The best shape of cluster for the Hubbard model with correlated hopping on the triangular lattice at n = 1

Spin-½ electrons move on an infinite two-dimensional lattice. The bond vectors, in the lattice basis, are (1,0), (0,1), (1,1). Each site has six bonds.

  H = Σ_bonds [−t T_ij + κ(X_ij + X_ji)] + Σ_sites U d_i,

with T_ij = Σ_σ (c†_iσ c_jσ + h.c.), n_i = n_i↑ + n_i↓, d_i = n_i↑ n_i↓ and X_ij = Σ_σ (c†_iσ c_jσ + h.c.) n_i,−σ. Here t = 1, κ = 0.2 and U = 8. There is n = 1 electron per site, and e is the ground-state energy per site.

Which of these clusters of seven sites gives the highest lower bound on e? Sites are named by position, so 10 is the site at (1,0).
  (a) 00 01 02 10 21 22 31
  (b) 01 02 10 11 22 23 32
  (c) 01 02 03 10 11 13 22
  (d) 00 01 02 10 11 13 21
  (e) 00 01 02 11 12 21 23
  (f) 00 01 02 03 11 12 13
  (g) 00 01 02 10 11 12 21
  (h) 00 01 02 10 11 12 22
  (i) 00 01 10 11 12 21 22

Bounds are rounded outwards (lower ones down, upper ones up), and a tiny safety margin can shift even round values. Gaps come from the printed numbers.

Averaging a ground state over the lattice's symmetries keeps its energy and gives equivalent terms equal means. So if a cluster operator h has the same total coefficient, for each type of term, as one cell of H − μ Σ n_i, then e − μ = ⟨h⟩, which is at least the lowest level λ of h over all sectors of particle number and Sᶻ. Each bound has its own best μ, and a cluster's means refer to a mixture of the lowest states of h with the right density. A cell has three bonds, so with the sites numbered as listed, equal weights are:
cluster | bonds | shape | weight of a bond | of a site
(a) | 12 14 23 45 56 57 | tree | 1/2 | 1/7
(b) | 12 14 34 45 56 57 | tree | 1/2 | 1/7
(c) | 12 15 23 26 36 45 57 | triangle, four dangling sites | 3/7 | 1/7
(d) | 12 14 15 23 25 36 45 47 57 | three triangles, two dangling sites | 1/3 | 1/7
(e) | 12 14 23 24 25 35 45 46 57 | three triangles, two dangling sites | 1/3 | 1/7
(f) | 12 15 23 25 26 34 36 37 47 56 67 | five triangles | 3/11 | 1/7
(g) | 12 14 15 23 25 26 36 45 47 56 57 | five triangles | 3/11 | 1/7
(h) | 12 14 15 23 25 26 36 45 56 57 67 | five triangles | 3/11 | 1/7
(i) | 12 13 14 24 25 34 36 45 46 47 57 67 | six triangles | 1/4 | 1/7

Upper bounds come from trial states. Uncorrelated sites, filled at random so as to minimize just the on-site terms, have energy 0. A Hartree–Fock state in a tripled cell (local spins up to 0.46, hardly any net spin) gives e ≤ −0.3254. Separate strips holding 5/6 of the bonds, in matrix-product states of bond dimension 120, give e ≤ −0.3193. A gap is the distance from a lower bound to −0.3254, relative to the energy 0.3254 gained over the uncorrelated sites.

Each bound is at its best μ. N lists the particle numbers in one optimal mixture, with uncertified probabilities.
cluster | equal weights | optimized weights | gap | N | seconds
(a) | −1.7173 | −1.3881 | 327% | 6 (0.063), 7 (0.874), 8 (0.063) | 6
(b) | −1.7054 | −1.3142 | 304% | 6 (0.056), 7 (0.889), 8 (0.055) | 3
(c) | −1.4107 | −1.0410 | 220% | 5 (0.015), 6 (0.049), 7 (0.856), 8 (0.080) | 3
(d) | −1.0267 | −0.7396 | 127% | 6 (0.05), 7 (0.90), 8 (0.05) | 7
(e) | −1.0525 | −0.7172 | 120% | 7 | 2
(f) | −0.7689 | −0.6621 | 103% | 7 | 2
(g) | −0.7923 | −0.6519 | 100% | 7 | 5
(h) | −0.8338 | −0.6589 | 102% | 7 | 5
(i) | −0.7101 | −0.6094 | 87% | 7 (0.997), others (0.003) | 1

Cluster (i) is best either way. Here a cluster with more bonds always gives the better optimized bound. Reweighting helps (b) most, by 0.3912.

The weights of (a), at μ = 5.23, round to
  h = −0.04 T_12 − 0.14 T_14 − 1.06 T_45 − 1.76(T_56 + T_57)/2 + 0.03 X_41 + 0.06 X_45 + 0.39 X_54 + 0.71(X_56 + X_57)/2 + 0.01(X_65 + X_75)/2 + 0.23 d_1 − 0.01 d_2 + 1.18 d_4 + 6.25 d_5 + 0.35(d_6 + d_7)/2 − 0.12 n_1 + 0.01 n_2 − 0.67 n_4 − 4.26 n_5 − 0.19(n_6 + n_7)/2.
With 0, 1, 2, … electrons the lowest levels are about 0.00, −4.85, −6.13, −6.41, −6.56, −6.621, −6.621, −6.621, −6.618, −6.612, −6.57, −6.41, −6.16, −4.88, −2.46. The proved minimum gives e ≥ −6.6211 + 5.23 = −1.3911. A separate certificate, not shown, has less rounded coefficients, and its own minimum over all particle numbers gives −1.3881.

The weights of (g), at μ = 5.21, round to
  h = −0.18 T_12 − 0.22 T_14 − 0.42 T_15 − 0.21 T_23 − 0.49 T_25 − 0.49 T_26 − 0.18 T_36 − 0.36 T_45 − 0.1 T_47 − 0.28 T_56 − 0.07 T_57 − 0.03 X_12 + 0.06 X_14 + 0.13 X_15 + 0.07 X_23 + 0.16 X_25 + 0.27 X_26 + 0.03 X_32 + 0.04 X_36 + 0.07 X_41 + 0.16 X_45 + 0.05 X_47 + 0.03 X_51 + 0.04 X_52 + 0.07 X_54 − 0.09 X_56 − 0.15 X_57 + 0.25 X_62 + 0.08 X_63 + 0.03 X_65 − 0.07 X_75 + 1.09 d_1 + 1.75 d_2 + 0.14 d_3 + 0.66 d_4 + 2.98 d_5 + 1.1 d_6 + 0.28 d_7 − 0.68 n_1 − 1.38 n_2 − 0.12 n_3 − 0.57 n_4 − 1.52 n_5 − 0.86 n_6 − 0.08 n_7.
The levels are about 0.00, −2.34, −4.11, −4.94, −5.58, −5.77, −5.859, −5.867, −5.822, −5.72, −5.54, −5.29, −4.76, −4.12, −2.42. The proved minimum gives e ≥ −5.8674 + 5.21 = −0.6574. A separate certificate with less rounded coefficients gives −0.6519.

For (i), at μ = 4.89, h is the sum over rows of the coefficient times the average of the operators.
operators | equal share | mean at equal shares (uncertified) | optimized coefficient, rounded
T_ij, total −3:
  T_12, T_13, T_25, T_36, T_57, T_67 | 1/2 | 0.82 | −1.36
  T_14, T_24, T_34, T_45, T_46, T_47 | 1/2 | 0.27 | −1.64
d_i, total 8:
  d_1, d_2, d_3, d_5, d_6, d_7 | 6/7 | 0.07 | 4.07
  d_4 | 1/7 | 0.10 | 3.93
X_ij, total 1.2:
  X_12, X_13, X_21, X_25, X_31, X_36, X_52, X_57, X_63, X_67, X_75, X_76 | 1/2 | 0.40 | 1.58
  X_14, X_24, X_34, X_54, X_64, X_74 | 1/4 | 0.14 | 0.6
  X_41, X_42, X_43, X_45, X_46, X_47 | 1/4 | 0.23 | −0.98
n_i, total −4.89:
  n_1, n_2, n_3, n_5, n_6, n_7 | 6/7 | 0.99 | −3.61
  n_4 | 1/7 | 1.09 | −1.28
The levels are about 0.00, −1.85, −3.38, −4.09, −4.78, −5.18, −5.499, −5.499, −5.498, −5.42, −5.37, −5.27, −5.20, −4.68, −1.78. The proved minimum gives e ≥ −5.4994 + 4.89 = −0.6094. Equal weights let ⟨T_12⟩ exceed ⟨T_14⟩ by 0.55, and the optimum brings both to about 0.55.

The gap 0.2840 of (i) splits among the terms of H by the difference of their uncertified means:
term | coefficient per site | mean in the bound | in the best trial state | part of the gap
T_ij | −3 | 0.54741 | 0.25796 | 0.8684
d_i | 8 | 0.08713 | 0.03515 | −0.4158
X_ij | 1.2 | 0.27983 | 0.13935 | −0.1686

Two shapes can share H, each adding its own λ. Pairing (i) with (a), (b), (c), (d), (e), (f), (g) or (h) gains nothing at this precision.

Result: −0.6094 ≤ e ≤ −0.3254, a gap of 87%. The lower bound comes from cluster (i), as worked above.

With U and κ set to zero, the optimized bounds become (a) −3.4642, (b) −3.4642, (c) −3.0001, (d) −2.6799, (e) −2.6565, (f) −2.5048, (g) −2.5119, (h) −2.5303 and (i) −2.4495, so the lead is unchanged.